Which types of cubic operator raise the lower bound

Example 1: GaB at 2.65 Å (triplet), in cc-pVDZ

GaB, with its nuclei 2.65 Å apart along z. We keep 6 electrons in 26 localized ROHF/cc-pVDZ orbitals of the triplet, and freeze 30 core electrons. Filled in Hartree–Fock: 1 = s(Ga), 2 = s(B). Half filled: 3 = πx(Ga–B), 4 = πy(Ga–B). Empty: 5 = pz(Ga), 6 = πx*(Ga–B), 7 = πy*(Ga–B), 8 = pz(B). Outer (empty, and beyond the valence shells): 9–17 = s, px, py, pz, dxy, dyz, dz², dxz, dx²−y² on Ga; 18–26 = s, px, py, pz, dxy, dyz, dz², dxz, dx²−y² on B.

H is the Hamiltonian in these orbitals, defined by its integrals rounded to doubles, and E₀ is its lowest triplet energy, in this finite basis and not the continuum. Energies are in millihartree, measured from the Hartree–Fock energy, rounded to −1947.71720 hartree. Hartree–Fock means the solution that our iterations reach, which need not be the lowest. Bounds are proved, rounding errors included, and other numbers are only computed. The bounds are rounded outwards, and the windows between them come from the printed numbers, as do percentages. A solve can stop short of its optimum, usually by under 0.1 millihartree, so two solves of the same program can differ slightly.

A lower bound L comes from a semidefinite program that writes H − L as a sum of squares, plus terms that vanish at this electron number and spin. The P, Q and G conditions supply the squares O†O in which O is a sum of terms a_p a_q (P), of terms a†_p a†_q (Q), or of terms a†_p a_q and a constant (G). The T2′ condition supplies (C + u)†(C + u) + (C + v)(C + v)†, whose three-body parts cancel. Here C is a sum of cubic terms a†_p a_q a_r, and u and v are sums of single annihilators. We take the state with S_z = S, and use the terms of T2′ that change S_z by ½. The dual program minimizes the energy over one- and two-electron density matrices that give the vanishing terms a zero mean and no allowed square a negative one. No real state need have these relaxed density matrices. A square's mean is a quadratic form in its coefficients, so each condition says that this form's matrix has no negative eigenvalue. To write it, we normal-order the terms with respect to Hartree–Fock, and count distinct products of spin-orbital operators as orthonormal.

An upper bound comes from a trial state, for which we try two or more choices of orbitals and starting point, suggested by a rough solve with T2′, and keep the most promising. Apart from the bound, we compute the state's second-order perturbation correction, from a random sample of its terms if there are too many to sum.

A selected-CI trial state of about 500,000 determinants in localized orbitals gives E₀ ≤ −155.7, and second-order perturbation theory would lower its energy by less than 0.01. P, Q and G give E₀ ≥ −177.7, so the window between the bounds is 22.0 wide.

The whole T2′ matrix has rows for 26³ = 17576 index triples pqr. It gives E₀ ≥ −157.7, a window of 2.0. We now build it up by type, with u and v ranging over all orbitals. We sort the orbitals into classes: c = 4, 5, 8 (most correlated, with an occupation in the trial state more than 0.3 from Hartree–Fock's); f = 1, 2 (filled); h = 3 (other half filled); e = 6, 7, 9–26 (other empty). A pattern such as e†ce stands for the terms a†_p a_q a_r with p in e, one of q and r in c and the other in e, and ∗ is any orbital. Each round tries adding each of several patterns, and keeps the one that gains most per new triple. We stop after 11 rounds, or sooner if we have 94% of the whole matrix's gain or fewer than three candidates.

Before trying a change, we find the lowest and the fifth-lowest eigenvalue of the enlarged T2′ matrix at the present relaxed density matrices, in thousandths. A negative eigenvalue is a violation, and any above −0.05 is shown as 0.

We consider the patterns with at most one ∗. A round's candidates are those that hold under 45% of all triples and would add something, counting as one any that would add the same triples. If that makes 20 or more, we cut them down to those that would add at least 10% to our triples, or at least 2% of all triples. If there are more than twelve candidates, we make a quick estimate of the lowest eigenvalue with each, and try the seven with the lowest ratio of that to (new triples)^0.6, and four others at random.

Round 1. We try 11 of the 63 candidates.
pattern | new triples | lowest eigenvalue | fifth
c†cc | 27 | 0 | 0
c†c∗ | 441 | −3.0 | 0
f†fh | 8 | 0 | 0
f†f∗ | 200 | 0 | 0
e†ce | 2400 | −0.3 | −0.1
e†c∗ | 2940 | −0.5 | −0.3
e†ff | 80 | 0 | 0
e†f∗ | 2000 | −0.4 | −0.1
e†h∗ | 1020 | −0.1 | 0
∗†cf | 312 | −2.6 | −0.1
∗†ce | 3120 | −0.3 | −0.2
Gains (here and below, from the unrounded bounds), largest first: e†c∗ 0.11, e†f∗ 0.06, ∗†ce 0.04, e†ce 0.03, ∗†cf 0.01, c†cc 0.00, c†c∗ 0.00, f†fh 0.00, f†f∗ 0.00, e†ff 0.00, e†h∗ 0.00.
We add e†c∗, which makes 2940 triples and gives E₀ ≥ −177.6, a window of 21.9.

Round 2, with e†c∗. We try 11 of the 17 candidates.
pattern | new triples | lowest eigenvalue | fifth
c†ce | 360 | −2.5 | −1.0
c†c∗ | 441 | −13.2 | −3.7
c†f∗ | 300 | −20.1 | −3.0
c†ee | 1200 | −1.2 | −0.1
c†e∗ | 1920 | −7.4 | −1.8
f†c∗ | 294 | −12.1 | −1.6
f†e∗ | 1280 | −1.4 | −0.3
e†f∗ | 1760 | −1.0 | −0.6
e†h∗ | 900 | −0.4 | −0.3
∗†ce | 720 | −3.5 | −1.4
∗†fe | 2080 | −2.8 | −1.0
Gains, largest first: c†f∗ 2.3, c†c∗ 1.7, f†c∗ 0.82, ∗†fe 0.70, c†e∗ 0.60, e†f∗ 0.53, ∗†ce 0.35, e†h∗ 0.23, c†ce 0.21, f†e∗ 0.14, c†ee 0.02.
We add c†f∗, which makes 3240 triples and gives E₀ ≥ −175.3, a window of 19.6.

Round 3, with e†c∗ and c†f∗. We try 11 of the 15 candidates.
pattern | new triples | lowest eigenvalue | fifth
c†ce | 360 | −2.3 | −0.5
c†c∗ | 405 | −5.8 | −1.7
c†ee | 1200 | −0.3 | −0.1
f†e∗ | 1280 | −7.3 | −2.6
h†ee | 400 | −0.3 | 0
h†e∗ | 640 | −2.9 | −0.5
e†f∗ | 1760 | −7.9 | −3.6
e†h∗ | 900 | −6.2 | −0.9
∗†ce | 720 | −3.0 | −0.9
∗†fe | 1840 | −6.4 | −1.9
∗†he | 1040 | −2.6 | −0.8
Gains, largest first: e†f∗ 3.8, ∗†fe 1.9, e†h∗ 1.2, f†e∗ 1.0, ∗†ce 0.72, c†c∗ 0.70, ∗†he 0.66, h†e∗ 0.50, c†ce 0.28, c†ee 0.08, h†ee 0.06.
We add e†f∗, which makes 5000 triples and gives E₀ ≥ −171.5, a window of 15.8.

Round 4, with e†c∗, c†f∗ and e†f∗.
pattern | new triples | lowest eigenvalue | fifth
c†ce | 360 | −2.9 | −0.3
c†c∗ | 405 | −7.9 | −1.1
c†ee | 1200 | −0.4 | −0.1
c†e∗ | 1680 | −3.3 | −0.6
f†ee | 800 | −1.2 | −0.1
f†e∗ | 1280 | −5.8 | −1.6
h†ee | 400 | −0.4 | −0.1
h†e∗ | 640 | −4.9 | −1.1
e†he | 800 | −0.6 | −0.3
e†h∗ | 820 | −0.7 | −0.5
∗†ce | 720 | −3.4 | −0.9
∗†he | 1040 | −1.5 | −0.8
Gains, largest first: f†e∗ 1.5, h†e∗ 1.4, ∗†ce 1.3, c†c∗ 1.1, ∗†he 0.94, c†e∗ 0.83, e†h∗ 0.55, c†ce 0.49, e†he 0.49, f†ee 0.30, c†ee 0.15, h†ee 0.14.
We add c†c∗, which makes 5405 triples and gives E₀ ≥ −170.3, a window of 14.6.

Round 5, with e†c∗, c†f∗, e†f∗ and c†c∗.
pattern | new triples | lowest eigenvalue | fifth
c†ee | 1200 | −0.4 | −0.1
c†e∗ | 1320 | −0.6 | −0.2
f†ee | 800 | −1.5 | −0.2
f†e∗ | 1280 | −6.5 | −1.9
h†ee | 400 | −1.0 | −0.1
h†e∗ | 640 | −5.5 | −1.3
e†he | 800 | −1.4 | −0.5
e†h∗ | 820 | −1.6 | −0.5
∗†ce | 360 | −3.0 | −0.5
∗†he | 1040 | −5.5 | −0.8
Gains, largest first: f†e∗ 1.8, h†e∗ 1.6, ∗†he 1.2, ∗†ce 0.88, e†h∗ 0.66, e†he 0.60, f†ee 0.36, c†e∗ 0.33, h†ee 0.18, c†ee 0.16.
We add h†e∗, which makes 6045 triples and gives E₀ ≥ −168.7, a window of 13.0.

Round 6, with e†c∗, c†f∗, e†f∗, c†c∗ and h†e∗.
pattern | new triples | lowest eigenvalue | fifth
c†ee | 1200 | −0.5 | −0.1
c†e∗ | 1320 | −0.7 | −0.3
f†ee | 800 | −1.2 | −0.2
f†e∗ | 1280 | −6.6 | −1.7
e†he | 800 | −1.5 | −0.5
e†h∗ | 820 | −1.8 | −0.5
∗†he | 1000 | −1.7 | −0.8
Gains, largest first: f†e∗ 1.7, ∗†he 1.1, e†h∗ 0.79, e†he 0.70, c†e∗ 0.53, f†ee 0.36, c†ee 0.27.
We add f†e∗, which makes 7325 triples and gives E₀ ≥ −166.9, a window of 11.2.

Round 7, with e†c∗, c†f∗, e†f∗, c†c∗, h†e∗ and f†e∗.
pattern | new triples | lowest eigenvalue | fifth
c†ee | 1200 | −0.8 | −0.2
c†e∗ | 1320 | −1.3 | −0.5
e†he | 800 | −2.7 | −0.5
e†h∗ | 820 | −2.7 | −0.5
∗†he | 920 | −2.8 | −0.6
Gains, largest first: ∗†he 1.1, e†h∗ 0.94, e†he 0.86, c†e∗ 0.83, c†ee 0.53.
We add ∗†he, which makes 8245 triples and gives E₀ ≥ −165.9, a window of 10.2.

So 47% of the triples gain 11.8 of the possible 20.0, or 59%.

Example 2: AlB at 3.40 Å (triplet), in cc-pVDZ

The definitions and methods carry over from above, with every symbol now referring to this example.

AlB, with its nuclei 3.40 Å apart along z. We keep 6 electrons in 26 localized ROHF/cc-pVDZ orbitals of the triplet, and freeze 12 core electrons. Filled in Hartree–Fock: 1 = s(Al), 2 = s(B). Half filled: 3 = πx(Al–B), 4 = πy(Al–B). Empty: 5 = pz(Al), 6 = πx*(Al–B), 7 = πy*(Al–B), 8 = pz(B). Outer (empty, and beyond the valence shells): 9–17 = s, px, py, pz, dxy, dyz, dz², dxz, dx²−y² on Al; 18–26 = s, px, py, pz, dxy, dyz, dz², dxz, dx²−y² on B.

Energies are in millihartree, measured from the Hartree–Fock energy, rounded to −266.35764 hartree.

A selected-CI trial state of about 500,000 determinants in localized orbitals gives E₀ ≤ −172.4, and second-order perturbation theory would lower its energy by less than 0.01. P, Q and G give E₀ ≥ −192.1, so the window between the bounds is 19.7 wide.

The whole T2′ matrix has rows for 26³ = 17576 index triples pqr. It gives E₀ ≥ −174.5, a window of 2.1. We now build it up by type, with u and v ranging over all orbitals. We sort the orbitals into classes: d = 13–17, 22–26 (outer d or f); f = 1, 2 (filled); h = 3, 4 (half filled); e = 5–8 (empty valence); o = 9–12, 18–21 (other outer). A pattern such as o†do stands for the terms a†_p a_q a_r with p in o, one of q and r in d and the other in o, and ∗ is any orbital. Each round tries adding each of several patterns, and keeps the one that gains most.

We consider the patterns with at most one ∗. If there are more than twelve candidates, we make a quick estimate of the lowest eigenvalue with each, and try the seven with the lowest estimates, and four others at random.

Round 1. We try 11 of the 115 candidates.
pattern | new triples | lowest eigenvalue | fifth
f†fe | 32 | −4.1 | 0
f†f∗ | 200 | −5.7 | 0
f†e∗ | 384 | −11.9 | 0
e†ff | 16 | 0 | 0
e†h∗ | 400 | −6.9 | 0
e†e∗ | 768 | −15.3 | 0
o†ff | 32 | 0 | 0
o†he | 128 | 0 | 0
o†h∗ | 800 | −0.1 | 0
∗†fe | 416 | −9.6 | −0.1
∗†he | 416 | −12.5 | 0
Gains (here and below, from the unrounded bounds), largest first: e†e∗ 0.19, ∗†he 0.08, f†e∗ 0.02, ∗†fe 0.02, f†fe 0.01, f†f∗ 0.01, e†ff 0.01, o†ff 0.01, o†he 0.01, o†h∗ 0.01, e†h∗ 0.00.
We add e†e∗, which makes 768 triples and gives E₀ ≥ −191.9, a window of 19.5.

Round 2, with e†e∗. We try 11 of the 85 candidates.
pattern | new triples | lowest eigenvalue | fifth
d†h∗ | 1000 | −1.5 | −0.7
f†f∗ | 200 | −13.1 | −6.7
f†e∗ | 384 | −14.0 | −10.4
h†dh | 80 | −0.3 | 0
h†de | 160 | −0.4 | 0
h†h∗ | 200 | −16.3 | −1.4
h†e∗ | 384 | −15.7 | −4.2
e†h∗ | 336 | −19.2 | −0.1
o†fo | 256 | −0.9 | 0
∗†hh | 104 | −19.9 | 0
∗†he | 352 | −15.3 | −1.5
Gains, largest first: f†e∗ 0.45, f†f∗ 0.33, ∗†he 0.29, h†e∗ 0.27, h†h∗ 0.24, e†h∗ 0.11, ∗†hh 0.09, d†h∗ 0.05, o†fo 0.02, h†dh 0.01, h†de 0.01.
We add f†e∗, which makes 1152 triples and gives E₀ ≥ −191.5, a window of 19.1.

Round 3, with e†e∗ and f†e∗. We try 11 of the 75 candidates.
pattern | new triples | lowest eigenvalue | fifth
f†f∗ | 168 | −10.0 | −3.2
f†h∗ | 168 | −13.6 | −3.2
h†de | 160 | −1.7 | −0.3
h†do | 320 | −0.9 | 0
h†f∗ | 200 | −8.3 | −3.0
h†h∗ | 200 | −9.5 | −4.7
h†e∗ | 384 | −12.0 | −6.3
e†h∗ | 336 | −8.7 | −3.3
o†f∗ | 800 | −4.0 | −2.2
o†he | 128 | −1.9 | −0.3
∗†ee | 320 | −9.2 | −3.3
Gains, largest first: h†e∗ 0.91, f†h∗ 0.73, o†f∗ 0.58, ∗†ee 0.52, f†f∗ 0.35, h†f∗ 0.35, h†h∗ 0.33, e†h∗ 0.28, h†de 0.06, o†he 0.06, h†do 0.01.
We add h†e∗, which makes 1536 triples and gives E₀ ≥ −190.6, a window of 18.2.

Round 4, with e†e∗, f†e∗ and h†e∗. We try 11 of the 65 candidates.
pattern | new triples | lowest eigenvalue | fifth
d†fo | 320 | −0.7 | −0.3
f†f∗ | 168 | −14.4 | −1.8
f†h∗ | 168 | −12.7 | −1.8
h†f∗ | 168 | −5.7 | −2.1
h†h∗ | 168 | −5.7 | −1.4
e†df | 160 | −0.8 | −0.4
e†f∗ | 336 | −6.8 | −3.3
e†h∗ | 336 | −5.9 | −2.3
o†e∗ | 1536 | −5.7 | −1.7
∗†de | 1440 | −2.3 | −1.1
∗†fh | 208 | −6.2 | −3.7
Gains, largest first: o†e∗ 1.0, f†h∗ 0.93, e†f∗ 0.66, ∗†de 0.60, f†f∗ 0.58, ∗†fh 0.55, h†f∗ 0.36, e†h∗ 0.35, h†h∗ 0.31, e†df 0.08, d†fo 0.07.
We add o†e∗, which makes 3072 triples and gives E₀ ≥ −189.6, a window of 17.2.

Round 5, with e†e∗, f†e∗, h†e∗ and o†e∗. We try 11 of the 42 candidates.
pattern | new triples | lowest eigenvalue | fifth
d†df | 400 | −1.9 | −0.6
f†d∗ | 680 | −3.5 | −0.4
f†o∗ | 576 | −2.4 | −0.2
h†do | 320 | −0.3 | −0.1
e†f∗ | 336 | −5.9 | −3.1
e†h∗ | 336 | −3.8 | −1.9
o†f∗ | 672 | −2.8 | −1.2
o†h∗ | 672 | −1.7 | −1.1
∗†dd | 2600 | −3.0 | −0.8
∗†dh | 1040 | −3.7 | −0.7
∗†fo | 832 | −3.4 | −0.8
Gains, largest first: e†f∗ 0.99, o†f∗ 0.88, ∗†fo 0.72, ∗†dd 0.65, ∗†dh 0.57, e†h∗ 0.53, o†h∗ 0.53, d†df 0.35, f†d∗ 0.30, f†o∗ 0.24, h†do 0.02.
We add e†f∗, which makes 3408 triples and gives E₀ ≥ −188.6, a window of 16.2.

Round 6, with e†e∗, f†e∗, h†e∗, o†e∗ and e†f∗. We try 11 of the 34 candidates.
pattern | new triples | lowest eigenvalue | fifth
d†de | 800 | −2.6 | −1.4
d†do | 1600 | −0.4 | −0.2
d†d∗ | 4200 | −3.7 | −1.7
d†f∗ | 1000 | −6.3 | −1.6
d†h∗ | 1000 | −3.1 | −1.7
d†e∗ | 1920 | −4.2 | −2.3
f†d∗ | 680 | −3.6 | −0.4
h†d∗ | 680 | −1.1 | −0.4
o†o∗ | 2304 | −1.8 | −0.6
∗†dd | 2600 | −3.0 | −1.1
∗†df | 880 | −1.5 | −0.9
Gains, largest first: d†d∗ 3.5, d†e∗ 3.2, d†f∗ 2.2, d†h∗ 1.5, d†de 1.4, ∗†dd 1.4, ∗†df 0.94, o†o∗ 0.58, f†d∗ 0.42, h†d∗ 0.16, d†do 0.12.
We add d†d∗, which makes 7608 triples and gives E₀ ≥ −185.1, a window of 12.7.

Round 7, with e†e∗, f†e∗, h†e∗, o†e∗, e†f∗ and d†d∗. We try 11 of the 28 candidates.
pattern | new triples | lowest eigenvalue | fifth
d†f∗ | 600 | −1.4 | −0.5
d†h∗ | 600 | −0.9 | −0.4
d†eo | 640 | −0.4 | −0.1
d†e∗ | 1120 | −1.2 | −0.6
f†d∗ | 680 | −1.6 | −0.2
f†o∗ | 576 | −2.2 | −0.1
o†f∗ | 672 | −1.6 | −1.1
o†h∗ | 672 | −1.4 | −0.6
o†o∗ | 2304 | −1.3 | −0.5
∗†dh | 640 | −0.7 | −0.3
∗†fo | 704 | −1.7 | −0.4
Gains, largest first: o†f∗ 1.5, d†e∗ 1.4, d†f∗ 1.0, o†h∗ 1.0, d†h∗ 0.95, o†o∗ 0.82, ∗†fo 0.70, ∗†dh 0.57, f†d∗ 0.45, f†o∗ 0.38, d†eo 0.37.
We add o†f∗, which makes 8280 triples and gives E₀ ≥ −183.6, a window of 11.2.

Round 8, with e†e∗, f†e∗, h†e∗, o†e∗, e†f∗, d†d∗ and o†f∗. We try 11 of the 26 candidates.
pattern | new triples | lowest eigenvalue | fifth
d†f∗ | 600 | −1.3 | −0.4
d†h∗ | 600 | −0.8 | −0.3
d†eo | 640 | −0.3 | −0.1
d†e∗ | 1120 | −1.1 | −0.6
f†d∗ | 680 | −1.4 | −0.2
f†o∗ | 576 | −1.1 | −0.1
e†do | 640 | 0 | 0
∗†dd | 1600 | −0.9 | −0.1
∗†dh | 640 | −0.7 | −0.3
∗†fo | 448 | −0.4 | −0.2
∗†oo | 1664 | −0.2 | −0.2
Gains, largest first: d†e∗ 1.5, d†f∗ 1.1, d†h∗ 1.0, ∗†dh 0.66, f†d∗ 0.55, ∗†dd 0.44, d†eo 0.36, ∗†fo 0.36, f†o∗ 0.34, ∗†oo 0.34, e†do 0.04.
We add d†e∗, which makes 9400 triples and gives E₀ ≥ −182.1, a window of 9.7.

Round 9, with e†e∗, f†e∗, h†e∗, o†e∗, e†f∗, d†d∗, o†f∗ and d†e∗. We try 11 of the 24 candidates.
pattern | new triples | lowest eigenvalue | fifth
d†f∗ | 440 | −0.9 | −0.3
d†h∗ | 440 | −0.8 | −0.2
d†oo | 640 | −0.1 | 0
f†d∗ | 680 | −1.3 | −0.2
f†o∗ | 576 | −1.2 | −0.1
o†dd | 800 | −0.1 | 0
o†h∗ | 608 | −0.7 | −0.3
o†o∗ | 2048 | −0.5 | −0.1
∗†dd | 1600 | −0.8 | −0.2
∗†do | 2560 | −0.1 | −0.1
∗†ho | 832 | −0.7 | −0.3
Gains, largest first: d†f∗ 0.73, ∗†ho 0.59, d†h∗ 0.57, f†d∗ 0.46, o†h∗ 0.46, f†o∗ 0.40, ∗†dd 0.37, o†o∗ 0.30, ∗†do 0.16, o†dd 0.10, d†oo 0.06.
We add d†f∗, which makes 9840 triples and gives E₀ ≥ −181.4, a window of 9.0.

Round 10, with e†e∗, f†e∗, h†e∗, o†e∗, e†f∗, d†d∗, o†f∗, d†e∗ and d†f∗. We try 11 of the 22 candidates.
pattern | new triples | lowest eigenvalue | fifth
d†h∗ | 360 | −0.6 | −0.2
f†d∗ | 680 | −1.0 | −0.1
f†o∗ | 576 | −1.2 | −0.2
h†d∗ | 680 | −0.4 | −0.1
e†do | 640 | 0 | 0
o†h∗ | 608 | −0.8 | −0.3
o†o∗ | 2048 | −0.5 | −0.1
∗†dd | 1600 | −0.5 | −0.1
∗†dh | 640 | −0.6 | −0.2
∗†ho | 832 | −0.8 | −0.3
∗†oo | 1664 | −0.3 | −0.1
Gains, largest first: ∗†ho 0.57, ∗†dh 0.56, o†h∗ 0.43, f†o∗ 0.41, f†d∗ 0.37, h†d∗ 0.37, ∗†oo 0.31, o†o∗ 0.30, ∗†dd 0.29, d†h∗ 0.19, e†do 0.04.
We add ∗†ho, which makes 10672 triples and gives E₀ ≥ −180.8, a window of 8.4.

Round 11, with e†e∗, f†e∗, h†e∗, o†e∗, e†f∗, d†d∗, o†f∗, d†e∗, d†f∗ and ∗†ho. We try 11 of the 19 candidates.
pattern | new triples | lowest eigenvalue | fifth
d†oo | 640 | 0 | 0
f†d∗ | 680 | −0.9 | −0.1
f†o∗ | 512 | −0.5 | −0.1
h†d∗ | 680 | −0.3 | −0.1
h†o∗ | 512 | −0.4 | −0.3
e†dd | 400 | 0 | 0
e†do | 640 | 0 | 0
e†d∗ | 1200 | −0.3 | −0.1
e†o∗ | 896 | −0.1 | 0
∗†dh | 640 | −0.6 | −0.2
∗†do | 2560 | −0.1 | −0.1
Gains, largest first: ∗†dh 0.58, h†d∗ 0.37, f†d∗ 0.36, f†o∗ 0.33, h†o∗ 0.29, e†d∗ 0.21, ∗†do 0.19, e†o∗ 0.09, e†dd 0.06, d†oo 0.04, e†do 0.04.
We add ∗†dh, which makes 11312 triples and gives E₀ ≥ −180.2, a window of 7.8.

So 64% of the triples gain 11.9 of the possible 17.6, or 68%.

Example 3: BH⁻ at 2.80 Å (doublet), in def2-SVP

The definitions and methods carry over from above, with every symbol now referring to this example.

BH⁻, with its nuclei 2.80 Å apart along z. We keep 5 electrons in 18 localized ROHF/def2-SVP orbitals of the doublet, and freeze 2 core electrons. Filled in Hartree–Fock: 1 = s(B), 2 = σ(B–H). Half filled: 3 = px(B). Empty: 4 = py(B), 5 = σ*(B–H). Outer (empty, and beyond the valence shells): 6–14 = s, px, py, pz, dxy, dyz, dz², dxz, dx²−y² on B; 15–18 = s, px, py, pz on H.

H is the Hamiltonian in these orbitals, defined by its integrals rounded to doubles, and E₀ is its lowest doublet energy, in this finite basis and not the continuum. Energies are in millihartree, measured from the Hartree–Fock energy, rounded to −24.98262 hartree.

A selected-CI trial state of about 20,000 determinants in localized orbitals gives E₀ ≤ −96.35, and second-order perturbation theory would lower its energy by less than 0.01. P, Q and G give E₀ ≥ −110.84, so the window between the bounds is 14.49 wide.

The whole T2′ matrix has rows for 18³ = 5832 index triples pqr. It gives E₀ ≥ −97.68, a window of 1.33. We now build it up by type, with u and v ranging over all orbitals. We sort the orbitals into classes: f = 1, 2 (filled); h = 3 (half filled); e = 4–18 (empty). A pattern such as e†fe stands for the terms a†_p a_q a_r with p in e, one of q and r in f and the other in e, and ∗ is any orbital. Each round tries adding each of several patterns, and keeps the one that gains most per new triple.

We consider the patterns with at most one ∗. If there are more than twelve candidates, we make a quick estimate of the lowest eigenvalue with each, and try the seven with the lowest ratio of that to (new triples)^0.6, and four others at random.

Round 1. We try 11 of the 30 candidates.
pattern | new triples | lowest eigenvalue | fifth
f†fe | 120 | −2.7 | 0
f†f∗ | 136 | −7.7 | −1.8
f†ee | 450 | 0 | 0
f†e∗ | 630 | −4.1 | −0.1
h†ee | 225 | 0 | 0
e†f∗ | 1020 | −4.3 | −1.4
e†h∗ | 525 | −1.8 | −0.1
∗†ff | 72 | −0.9 | 0
∗†fh | 72 | −1.3 | 0
∗†fe | 1080 | −5.8 | −2.2
∗†he | 540 | −0.6 | −0.1
Gains (here and below, from the unrounded bounds), largest first: e†f∗ 1.4, ∗†fe 0.73, f†f∗ 0.15, e†h∗ 0.15, f†e∗ 0.09, f†fe 0.04, ∗†fh 0.03, f†ee 0.00, h†ee 0.00, ∗†ff 0.00, ∗†he 0.00.
We add e†f∗, which makes 1020 triples and gives E₀ ≥ −109.44, a window of 13.09.

Round 2, with e†f∗.
pattern | new triples | lowest eigenvalue | fifth
f†fe | 120 | −8.6 | −5.5
f†f∗ | 136 | −13.7 | −9.9
f†ee | 450 | −3.2 | −0.4
f†e∗ | 630 | −9.6 | −6.4
h†ee | 225 | −0.4 | −0.1
h†e∗ | 315 | −2.2 | −1.0
e†he | 450 | −2.2 | −0.5
e†h∗ | 465 | −2.3 | −0.6
∗†fe | 180 | −8.7 | −5.5
∗†he | 540 | −4.3 | −2.2
Gains, largest first: f†f∗ 2.3, f†e∗ 2.0, ∗†fe 1.9, f†fe 1.4, ∗†he 1.2, h†e∗ 0.91, e†h∗ 0.78, e†he 0.71, f†ee 0.34, h†ee 0.10.
We add f†f∗, which makes 1156 triples and gives E₀ ≥ −107.11, a window of 10.76.

Round 3, with e†f∗ and f†f∗. We try 11 of the 19 candidates.
pattern | new triples | lowest eigenvalue | fifth
f†hh | 2 | −1.5 | 0
f†ee | 450 | −6.6 | −1.4
h†ff | 4 | −5.2 | −0.2
h†fh | 4 | −4.7 | 0
h†fe | 60 | −1.0 | −0.2
h†f∗ | 68 | −5.7 | −1.2
h†hh | 1 | −0.2 | 0
h†he | 30 | −2.9 | −0.2
h†h∗ | 35 | −6.7 | −0.8
e†he | 450 | −2.4 | −0.8
∗†hh | 18 | −1.7 | −0.3
Gains, largest first: h†f∗ 1.7, e†he 1.1, f†ee 1.0, h†fe 0.68, h†h∗ 0.67, h†ff 0.50, h†fh 0.43, h†he 0.32, ∗†hh 0.21, f†hh 0.13, h†hh 0.01.
We add h†ff, which makes 1160 triples and gives E₀ ≥ −106.61, a window of 10.26.

Round 4, with e†f∗, f†f∗ and h†ff. We try 11 of the 18 candidates.
pattern | new triples | lowest eigenvalue | fifth
f†hh | 2 | −1.0 | 0
f†ee | 450 | −5.5 | −1.3
f†e∗ | 510 | −5.6 | −1.4
h†fh | 4 | −2.9 | 0
h†f∗ | 64 | −3.0 | −0.8
h†hh | 1 | 0 | 0
h†he | 30 | −1.6 | −0.2
h†h∗ | 35 | −3.6 | −0.5
h†e∗ | 315 | −2.7 | −0.9
∗†hh | 18 | −1.1 | −0.2
∗†he | 540 | −2.8 | −1.4
Gains, largest first: ∗†he 1.6, h†e∗ 1.3, h†f∗ 1.2, f†e∗ 1.1, f†ee 0.93, h†h∗ 0.58, h†fh 0.40, h†he 0.24, ∗†hh 0.18, f†hh 0.10, h†hh 0.00.
We add h†fh, which makes 1164 triples and gives E₀ ≥ −106.21, a window of 9.86.

Round 5, with e†f∗, f†f∗, h†ff and h†fh. We try 11 of the 16 candidates.
pattern | new triples | lowest eigenvalue | fifth
f†hh | 2 | −1.6 | 0
f†he | 60 | −0.6 | −0.1
f†h∗ | 62 | −2.0 | −0.4
f†ee | 450 | −8.7 | −1.5
f†e∗ | 510 | −8.8 | −1.9
h†he | 30 | −1.3 | −0.1
h†h∗ | 31 | −1.3 | −0.1
h†e∗ | 315 | −2.5 | −0.8
e†hh | 15 | −0.3 | −0.1
∗†hh | 18 | −1.8 | −0.2
∗†he | 540 | −2.7 | −1.5
Gains, largest first: ∗†he 1.6, h†e∗ 1.2, f†e∗ 1.0, f†ee 0.91, f†h∗ 0.25, ∗†hh 0.20, h†h∗ 0.18, h†he 0.17, f†hh 0.11, f†he 0.10, e†hh 0.08.
We add f†hh, which makes 1166 triples and gives E₀ ≥ −106.10, a window of 9.75.

Round 6, with e†f∗, f†f∗, h†ff, h†fh and f†hh. We try 11 of the 14 candidates.
pattern | new triples | lowest eigenvalue | fifth
f†he | 60 | −0.7 | −0.2
f†ee | 450 | −19.5 | −1.4
f†e∗ | 510 | −20.2 | −1.8
h†fe | 60 | −0.9 | −0.3
h†he | 30 | −1.2 | −0.2
h†h∗ | 31 | −1.2 | −0.2
h†ee | 225 | −1.5 | −0.1
h†e∗ | 315 | −2.4 | −0.8
e†hh | 15 | −0.2 | −0.1
e†he | 450 | −2.2 | −1.1
∗†he | 540 | −2.8 | −1.6
Gains, largest first: f†e∗ 2.7, f†ee 2.5, ∗†he 1.7, e†he 1.3, h†e∗ 1.2, h†fe 0.82, h†ee 0.22, h†h∗ 0.19, h†he 0.18, f†he 0.11, e†hh 0.07.
We add h†fe, which makes 1226 triples and gives E₀ ≥ −105.28, a window of 8.93.

Round 7, with e†f∗, f†f∗, h†ff, h†fh, f†hh and h†fe. We try 11 of the 13 candidates.
pattern | new triples | lowest eigenvalue | fifth
f†he | 60 | −0.4 | −0.1
f†ee | 450 | −18.8 | −1.2
f†e∗ | 510 | −19.4 | −1.5
h†he | 30 | −1.0 | −0.1
h†h∗ | 31 | −1.0 | −0.1
h†ee | 225 | −1.0 | −0.1
h†e∗ | 255 | −2.0 | −0.3
e†he | 450 | −2.1 | −1.1
e†h∗ | 465 | −2.3 | −1.1
∗†hh | 16 | −0.3 | −0.1
∗†he | 540 | −2.6 | −1.4
Gains, largest first: f†e∗ 2.6, f†ee 2.4, ∗†he 1.7, e†h∗ 1.6, e†he 1.4, h†e∗ 0.38, h†h∗ 0.18, h†he 0.17, h†ee 0.17, f†he 0.11, ∗†hh 0.07.
We add h†h∗, which makes 1257 triples and gives E₀ ≥ −105.11, a window of 8.76.

Round 8, with e†f∗, f†f∗, h†ff, h†fh, f†hh, h†fe and h†h∗.
pattern | new triples | lowest eigenvalue | fifth
f†he | 60 | −0.3 | −0.1
f†ee | 450 | −18.4 | −1.5
f†e∗ | 510 | −19.0 | −1.6
h†ee | 225 | −1.0 | −0.1
e†hh | 15 | −0.4 | −0.1
e†he | 450 | −2.4 | −0.9
e†h∗ | 465 | −2.5 | −1.0
∗†he | 510 | −2.6 | −1.1
Gains, largest first: f†e∗ 2.7, f†ee 2.5, e†h∗ 1.6, ∗†he 1.5, e†he 1.4, h†ee 0.20, f†he 0.12, e†hh 0.07.
We add f†ee, which makes 1707 triples and gives E₀ ≥ −102.63, a window of 6.28.

Round 9, with e†f∗, f†f∗, h†ff, h†fh, f†hh, h†fe, h†h∗ and f†ee.
pattern | new triples | lowest eigenvalue | fifth
f†he | 60 | −0.8 | −0.1
h†ee | 225 | −1.1 | −0.1
e†hh | 15 | −0.2 | −0.1
e†he | 450 | −2.0 | −0.9
e†h∗ | 465 | −2.2 | −1.0
∗†he | 510 | −2.2 | −1.0
Gains, largest first: ∗†he 1.6, e†h∗ 1.5, e†he 1.4, h†ee 0.21, f†he 0.20, e†hh 0.07.
We add e†hh, which makes 1722 triples and gives E₀ ≥ −102.56, a window of 6.21.

Round 10, with e†f∗, f†f∗, h†ff, h†fh, f†hh, h†fe, h†h∗, f†ee and e†hh.
pattern | new triples | lowest eigenvalue | fifth
f†he | 60 | −1.0 | −0.1
h†ee | 225 | −1.1 | −0.1
e†he | 450 | −2.1 | −0.9
∗†he | 510 | −2.3 | −1.0
Gains, largest first: ∗†he 1.7, e†he 1.5, h†ee 0.25, f†he 0.22.
We add f†he, which makes 1782 triples and gives E₀ ≥ −102.34, a window of 5.99.

So 31% of the triples gain 8.50 of the possible 13.16, or 65%.